Ground state of 6 logarithmic charges on the half-line x > −4 beside 2 fixed charges

6 classical unit charges move on the half-line x > −4, with the pair energy −ln|x − x′|. Each also has the energy U(x) = x − (1/2) ln|x + 4| − (1/2) ln|x|, from a uniform field, a charge 1/2 fixed at −4 and a charge 1/2 fixed at 0. Find the lowest energy E₀, and how many charges lie on each side of 0.

Bounds, including the cost of any other n, are rounded outwards (lower ones down, upper ones up). Gaps come from the printed bounds.

With the order fixed, and the number n of charges left of 0, every term is convex, so the energy lies above its tangent plane and a stationary point is that sector's minimum. Following Stieltjes, let y = Π(x − x_i). The force on x_i from the other mobile charges is y″/(2y′), and must equal U′ = 1 − (1/2)/(x + 4) − (1/2)/x. So (x² + 4x)y″ + (−2x² − 6x + 4)y′ vanishes at all 6 zeros of y, and is a multiple of y. The leading power fixes the factor as −12x + λ, with λ still free.

Moving −12xy to the left leaves a tridiagonal eigenvalue problem for λ:
1 ↦ 12x
x ↦ 10x² − 6x + 4
x² ↦ 8x³ − 10x² + 16x
x³ ↦ 6x⁴ − 12x³ + 36x²
x⁴ ↦ 4x⁵ − 12x⁴ + 64x³
x⁵ ↦ 2x⁶ − 10x⁵ + 100x⁴
x⁶ ↦ −6x⁶ + 144x⁵
The leading minors of λ minus this matrix, by the three-term recursion, are
λ
λ² + 6λ − 48
λ³ + 16λ² − 148λ − 480
λ⁴ + 28λ³ − 244λ² − 3984λ + 8064
λ⁵ + 40λ⁴ − 292λ³ − 13056λ² + 17088λ + 281088
λ⁶ + 50λ⁵ − 292λ⁴ − 27176λ³ − 15872λ² + 2045568λ − 414720
λ⁷ + 56λ⁶ − 280λ⁵ − 40448λ⁴ − 94832λ³ + 5710464λ² + 6937344λ − 83441664

The last has 7 real roots. Each gives a y with a different n, as isolating its zeros in interval arithmetic shows, so every sector is covered. Σx and E use the unrounded zeros.
λ | Σx | zeros | n | E, at least
−44.134 | 19.067 | 0.122, 0.645, 1.612, 3.085, 5.21, 8.393 | 0 | −4.2025
−28.922 | 11.461 | −3.748, 0.178, 0.929, 2.282, 4.34, 7.479 | 1 | −14.4861
−15.643 | 4.822 | −3.842, −3.11, 0.297, 1.462, 3.451, 6.563 | 2 | −20.9334
−4.663 | −0.669 | −3.879, −3.346, −2.304, 0.629, 2.557, 5.673 | 3 | −24.3020
3.483 | −4.742 | −3.897, −3.449, −2.619, −1.359, 1.698, 4.884 | 4 | −25.302557
11.496 | −8.748 | −3.91, −3.522, −2.819, −1.808, −0.594, 3.905 | 5 | −24.4042
22.382 | −14.191 | −3.923, −3.594, −3.007, −2.182, −1.194, −0.291 | 6 | −21.1162
Each sector attains its E, so −25.302557 ≤ E₀ ≤ −25.302556, with n = 4. Any other n costs at least 0.89 more. For n = 4, y ≈ x⁶ + 4.742x⁵ − 20.02x⁴ − 130.7x³ − 92.78x² + 345.4x + 396.6.

Cluster bounds, for comparison. Averaging over all subsets of m charges, E is 30/(m(m − 1)) times the mean energy of a subset in the weaker field tU, with t = (m − 1)/5. The same equation gives a subset's minimum. The last column is the gap per pair, relative to the unit coupling.
m | t | best positions | minimum | factor | lower bound | gap
2 | 1/5 | −3.735, 2.891 | −2.35796 | 15 | −35.370 | 67%
3 | 2/5 | −3.828, −2.078, 3.494 | −6.07945 | 5 | −30.398 | 34%
4 | 3/5 | −3.87, −2.978, −1.211, 3.752 | −11.06079 | 5/2 | −27.652 | 16%
5 | 4/5 | −3.876, −3.218, −1.909, 1.355, 4.852 | −17.46603 | 3/2 | −26.200 | 6.0%